Three-spin clusters in a Heisenberg magnet on a wheel with five spokes

Site i has spin sᵢ and spin vector Sᵢ (ħ = 1). Enclose the lowest eigenvalue E₀ of
  (a) H = 2S₁·S₂ + 3S₁·S₅ + 2S₁·S₆ + 3S₂·S₃ + 3S₂·S₆ + 2S₃·S₄ + 3S₃·S₆ + 3S₄·S₅ + 2S₄·S₆ + 2S₅·S₆, with all spins 1/2
  (b) H = S₁·S₂ + S₁·S₅ + 2S₁·S₆ + S₂·S₃ + 2S₂·S₆ + S₃·S₄ + 2S₃·S₆ + S₄·S₅ + 2S₄·S₆ + 2S₅·S₆, with all spins 1/2
  (c) H = 5S₁·S₂ + S₁·S₅ + 4S₁·S₆ + S₂·S₃ + 4S₂·S₆ + 5S₃·S₄ + 4S₃·S₆ + S₄·S₅ + 4S₄·S₆ + 5S₅·S₆, with all spins 1/2

Bounds are rounded outwards (lower ones down, upper ones up). Percentages come from the rounded numbers as printed.

(a) Giving each term its own lowest eigenvalue, E₀ ≥ −75/4. On the doublets of three spins ½, the swaps 2Sᵢ·Sⱼ + ½ act as reflections in mirrors 60° apart. So a cluster with couplings u, v, w has the levels −(u + v + w)/4 ± R/2, with R² = u² + v² + w² − uv − uw − vw, and a quartet at (u + v + w)/4. Split H into these parts:
  (1/2)S₁·S₂ + (1/2)S₂·S₃ has R² = 1/4 + 1/4 − 1/4 = 1/4, minimum −1/2
  (1/2)S₁·S₂ + (1/2)S₁·S₅ has R² = 1/4, minimum −1/2
  S₁·S₂ + S₁·S₆ + S₂·S₆ has R² = 1 + 1 + 1 − 1 − 1 − 1 = 0, minimum −3/4
  (3/2)S₁·S₅ + (3/2)S₄·S₅ has R² = 9/4 + 9/4 − 9/4 = 9/4, minimum −3/2
  S₁·S₅ + S₁·S₆ + S₅·S₆ has R² = 0, minimum −3/4
  (1/2)S₂·S₃ + (1/2)S₃·S₄ has R² = 1/4, minimum −1/2
  2S₂·S₃ + 2S₂·S₆ + 2S₃·S₆ has R² = 4 + 4 + 4 − 4 − 4 − 4 = 0, minimum −3/2
  (1/2)S₃·S₄ + (1/2)S₄·S₅ has R² = 1/4, minimum −1/2
  S₃·S₄ + S₃·S₆ + S₄·S₆ has R² = 0, minimum −3/4
  S₄·S₅ + S₄·S₆ + S₅·S₆ has R² = 0, minimum −3/4
The shared terms add up: 1/2 + 1/2 + 1 = 2 for S₁·S₂, S₃·S₄; 1/2 + 1/2 + 2 = 3 for S₂·S₃; 1/2 + 3/2 + 1 = 3 for S₁·S₅; 1 + 1 = 2 for S₁·S₆, S₅·S₆, S₄·S₆; 1 + 2 = 3 for S₂·S₆; 3/2 + 1/2 + 1 = 3 for S₄·S₅; 2 + 1 = 3 for S₃·S₆. So E₀ ≥ −8.

For an upper bound, take 3a + 2b − c, where a = (1,5)(2,3)(4,6), b = (1,6)(2,3)(4,5), c = (1,4)(2,5)(3,6) are products of singlets (↑↓ − ↓↑)/√2. Between two of them, Sᵢ·Sⱼ is −3/4 or 3/4 times the overlap if their bonds link i to j in an odd or even number of steps, and otherwise 0. So
  ⟨a|H|a⟩ = (3/4)(−3 − 3 − 2) = −6
  ⟨a|b⟩ = 1/2, ⟨a|H|b⟩ = (3/8)(−3 − 2 − 3 − 3 − 2 + 2) = −33/8
  ⟨a|c⟩ = 1/4, ⟨a|H|c⟩ = (3/16)(2 − 3 + 2 − 3 + 3 + 2 − 3 + 3 − 2 − 2) = −3/16
  ⟨b|H|b⟩ = (3/4)(−2 − 3 − 3) = −6
  ⟨b|c⟩ = −1/4, ⟨b|H|c⟩ = (−3/16)(−2 + 3 − 2 − 3 + 3 − 2 − 3 − 3 + 2 − 2) = 27/16
  ⟨c|H|c⟩ = (3/4)(−3) = −9/4
and ⟨H⟩ = [9·(−6) + 12·(−33/8) − 6·(−3/16) + 4·(−6) − 4·(27/16) − 9/4]/[9 + 12·(1/2) − 6·(1/4) + 4 − 4·(−1/4) + 1] = −361/52 ≤ −6.9423.

Hence −8 ≤ E₀ ≤ −6.9423, a gap of 15% of the trial energy's depth below the spectrum's mean (at 0). Numerically (uncertified) E₀ ≈ −6.9426, so the lower bound has over 99% of the slack.

(b) Term by term, E₀ ≥ −45/4. Split H into these parts:
  S₁·S₂ + S₁·S₆ + S₂·S₆ has R² = 0, minimum −3/4
  S₁·S₅ + S₁·S₆ + S₅·S₆ has R² = 0, minimum −3/4
  S₂·S₃ + S₂·S₆ + S₃·S₆ has R² = 0, minimum −3/4
  S₃·S₄ + S₃·S₆ + S₄·S₆ has R² = 0, minimum −3/4
  S₄·S₅ + S₄·S₆ + S₅·S₆ has R² = 0, minimum −3/4
Here 1 + 1 = 2 for S₁·S₆, S₂·S₆, S₅·S₆, S₃·S₆, S₄·S₆. So E₀ ≥ −15/4 = −3.75.

For an upper bound, take −2a + 3b − c, where a = (1,2)(3,4)(5,6), b = (1,2)(3,6)(4,5), c = (1,4)(2,6)(3,5). So
  ⟨a|H|a⟩ = (3/4)(−1 − 1 − 2) = −3
  ⟨a|b⟩ = −1/2, ⟨a|H|b⟩ = (−3/8)(−1 − 1 − 2 − 1 + 2 − 2) = 15/8
  ⟨a|c⟩ = 1/4, ⟨a|H|c⟩ = (3/16)(−1 − 1 + 2 − 1 − 2 − 1 + 2 + 1 − 2 − 2) = −15/16
  ⟨b|H|b⟩ = (3/4)(−1 − 2 − 1) = −3
  ⟨b|c⟩ = 1/4, ⟨b|H|c⟩ = (3/16)(−1 + 1 + 2 + 1 − 2 + 1 − 2 − 1 − 2 + 2) = −3/16
  ⟨c|H|c⟩ = (3/4)(−2) = −3/2
and ⟨H⟩ = [4·(−3) − 12·(15/8) + 4·(−15/16) + 9·(−3) − 6·(−3/16) − 3/2]/[4 − 12·(−1/2) + 4·(1/4) + 9 − 6·(1/4) + 1] = −175/52 ≤ −3.3653.

Hence −3.75 ≤ E₀ ≤ −3.3653, a gap of 11% of the trial energy's depth below the spectrum's mean (at 0). Numerically E₀ ≈ −3.3680, so the lower bound has over 99% of the slack.

(c) Term by term, E₀ ≥ −51/2. Split H into these parts:
  (4/3)S₁·S₂ + (2/3)S₁·S₅ has R² = 16/9 + 4/9 − 8/9 = 4/3, minimum −1/2 − √3/3
  (11/3)S₁·S₂ + (11/3)S₁·S₆ + (11/3)S₂·S₆ has R² = 121/9 + 121/9 + 121/9 − 121/9 − 121/9 − 121/9 = 0, minimum −11/4
  (1/3)S₁·S₅ + (1/3)S₁·S₆ + (1/3)S₅·S₆ has R² = 1/9 + 1/9 + 1/9 − 1/9 − 1/9 − 1/9 = 0, minimum −1/4
  S₂·S₃ + 2S₃·S₄ has R² = 1 + 4 − 2 = 3, minimum −3/4 − √3/2
  (1/3)S₂·S₆ + (2/3)S₅·S₆ has R² = 1/9 + 4/9 − 2/9 = 1/3, minimum −1/4 − √3/6
  3S₃·S₄ + 3S₃·S₆ + 3S₄·S₆ has R² = 9 + 9 + 9 − 9 − 9 − 9 = 0, minimum −9/4
  S₃·S₆ + 3S₅·S₆ has R² = 1 + 9 − 3 = 7, minimum −1 − √7/2
  S₄·S₅ + S₄·S₆ + S₅·S₆ has R² = 0, minimum −3/4
Here 4/3 + 11/3 = 5 for S₁·S₂; 2/3 + 1/3 = 1 for S₁·S₅; 11/3 + 1/3 = 4 for S₁·S₆, S₂·S₆; 1/3 + 2/3 + 3 + 1 = 5 for S₅·S₆; 2 + 3 = 5 for S₃·S₄; 3 + 1 = 4 for S₃·S₆, S₄·S₆. So E₀ ≥ −17/2 − √3 − √7/2 ≥ −11.5550.

For an upper bound, take the state with
  the singlets S₁·S₂ = S₃·S₄ = S₅·S₆ = −3/4
A bond between separate factors of the state gives ⟨Sᵢᶻ⟩⟨Sⱼᶻ⟩. This gives ⟨H⟩ = 5·(−3/4) + 5·(−3/4) + 5·(−3/4) = −45/4 = −11.25.

Hence −11.5550 ≤ E₀ ≤ −11.25, a gap of 2.7% of the trial energy's depth below the spectrum's mean (at 0). Numerically E₀ ≈ −11.3307, so the lower bound has 74% of the slack.